Critical couplings of the finite-range well 1/√r in four dimensions, from Birman–Schwinger traces

In the continuum in four dimensions, H = −∇² − g v(r) (ħ = 1, mass ½), with v(r) = 1/√r for r < 1 and v = 0 beyond. Bound states with ℓ = 0 appear at couplings g₁ < g₂ < …. Bound the first two from the sums Tₙ = Σⱼ gⱼ⁻ⁿ, then repeat for ℓ = 1 and for ℓ = 2.

Bounds are rounded outwards (lower ones down, upper ones up). Percentages come from the printed numbers.

At zero energy the radial function is f, with f″ + 3f′/r = −g v f and f(0) = 1. It joins 1/r² at r = 1 when the Jost function D(g) = f(1) + f′(1)/2 vanishes. In f = Σ(−g)ⁿfₙ, with f₀ = 1, the step from v fₙ to fₙ₊₁ turns r^p into r^(p+2)/((p + 2)(p + 4)). With D = Σ(−g)ⁿdₙ, so that dₙ₊₁ = ∫₀¹ r v fₙ dr/2:

v f₀ = 1/√r
f₁ = 4r^(3/2)/21
d₁ = 1/3 ≈ 0.3333333
v f₁ = 4r/21
f₂ = 4r³/315
d₂ = 2/63 ≈ 0.03174603
v f₂ = 4r^(5/2)/315
f₃ = 16r^(9/2)/36855
d₃ = 4/2835 ≈ 0.001410935
v f₃ = 16r⁴/36855
f₄ = r⁶/110565
d₄ = 4/110565 ≈ 0.00003617781
d₅ = 1/1658475, d₆ = 2/283599225

Decimals are shown rounded, and later steps use unrounded values. D is the determinant Π(1 − g/gⱼ) of a positive kernel, so T₁ = d₁, T₂ = d₁T₁ − 2d₂, and so on by Newton's identities:

T₂ = 1/9 − 4/63 = 1/21 ≈ 0.04761905
T₃ = 1/63 − 2/189 + 4/945 = 1/105 ≈ 0.009523810
T₄ = 1/315 − 2/1323 + 4/8505 − 16/110565 = 19/9555 ≈ 0.001988488
T₅ ≈ 0.0004186290, T₆ ≈ 0.00008828980

Positivity means Tₙ^(−1/n) < g₁ < Tₙ₋₁/Tₙ. By Bonferroni's inequalities, the first zero of D cut off at order n is a lower bound for odd n and an upper one for even n. A validated node count gives 4.7390663 < g₁ < 4.7390664, and brackets give each printed bound's relative error, from the middle of that interval.

n | Tₙ^(−1/n) | Tₙ₋₁/Tₙ | zero at order n
1 | 3.00 (37%) | none | 3.00 (37%)
2 | 4.58 (3.4%) | 7.00 (48%) | none
3 | 4.717 (0.47%) | 5.00 (5.5%) | 4.60 (2.9%)
4 | 4.7355 (0.075%) | 4.790 (1.1%) | 4.752 (0.27%)
5 | 4.73842 (0.014%) | 4.750 (0.23%) | 4.73839 (0.014%)
6 | 4.73894 (0.0027%) | 4.7416 (0.053%) | 4.739095 (0.00060%)

Four traces also define a 2×2 Ritz problem, (T₁ − gT₂)(T₃ − gT₄) = (T₂ − gT₃)², or g² − (105/2)g + 455/2 = 0. Its roots G₁ ≈ 4.7660 and G₂ ≈ 47.734 give g₁ ≤ 4.766, 1.9 times closer than T₃/T₄, and g₂ ≤ 47.8. Taking G₂⁻⁴ ≈ 1.93×10⁻⁷ out of T₄ raises that trace's bound from 4.73553 to g₁ ≥ 4.73565, which removes 3.4% of its error. Taking G₁⁻² ≈ 0.044024 out of T₂ gives g₂ ≥ 16.6, which is 19% below the node count's g₂ ≈ 20.472.

For ℓ = 1, the divisor is (p + 2)(p + 6) and D = f(1) + f′(1)/4:
v f₀ = 1/√r
f₁ = 4r^(3/2)/33
d₁ = 1/6 ≈ 0.1666667
v f₁ = 4r/33
f₂ = 4r³/693
d₂ = 1/99 ≈ 0.01010101
v f₂ = 4r^(5/2)/693
f₃ = 16r^(9/2)/106029
d₃ = 2/6237 ≈ 0.0003206670
v f₃ = 16r⁴/106029
f₄ = 4r⁶/1590435
d₄ = 2/318087 ≈ 6.287588×10⁻⁶
T₂ = 1/36 − 2/99 = 1/132 ≈ 0.007575758
T₃ = 1/792 − 1/594 + 2/2079 = 1/1848 ≈ 0.0005411255
T₄ = 1/11088 − 1/13068 + 1/18711 − 8/318087 = 29/691152 ≈ 0.00004195893
Then g² − (231/2)g + 1309 = 0, so 12.425 ≤ g₁ ≤ 12.74 and, from T₂, 26.6 ≤ g₂ ≤ 102.8.

For ℓ = 2, the divisor is (p + 2)(p + 8) and D = f(1) + f′(1)/6:
v f₀ = 1/√r
f₁ = 4r^(3/2)/45
d₁ = 1/9 ≈ 0.1111111
v f₁ = 4r/45
f₂ = 4r³/1215
d₂ = 2/405 ≈ 0.004938272
v f₂ = 4r^(5/2)/1215
f₃ = 16r^(9/2)/229635
d₃ = 4/32805 ≈ 0.0001219326
v f₃ = 16r⁴/229635
f₄ = 2r⁶/2066715
d₄ = 4/2066715 ≈ 1.935439×10⁻⁶
T₂ = 1/81 − 4/405 = 1/405 ≈ 0.002469136
T₃ = 1/3645 − 2/3645 + 4/10935 = 1/10935 ≈ 0.00009144947
T₄ = 1/98415 − 2/164025 + 4/295245 − 16/2066715 = 13/3444525 ≈ 3.774105×10⁻⁶
Then g² − (405/2)g + 8505/2 = 0, so 22.68 ≤ g₁ ≤ 23.80 and, from T₃, 38.7 ≤ g₂ ≤ 179.

In these two cases node counts give g₁ ≈ 12.475 and 22.897, and g₂ ≈ 35.620 and 53.594, so g₂/g₁ goes from 4.32 to 2.86 and 2.34. Bargmann's 1/T₁ now falls short of g₁ by 52% and 61%, and T₂^(−1/2) by 7.9% and 12%. These intervals don't order the second ℓ = 0 level and the first ℓ = 2 level, which the node count puts at g ≈ 20.472 and 22.897.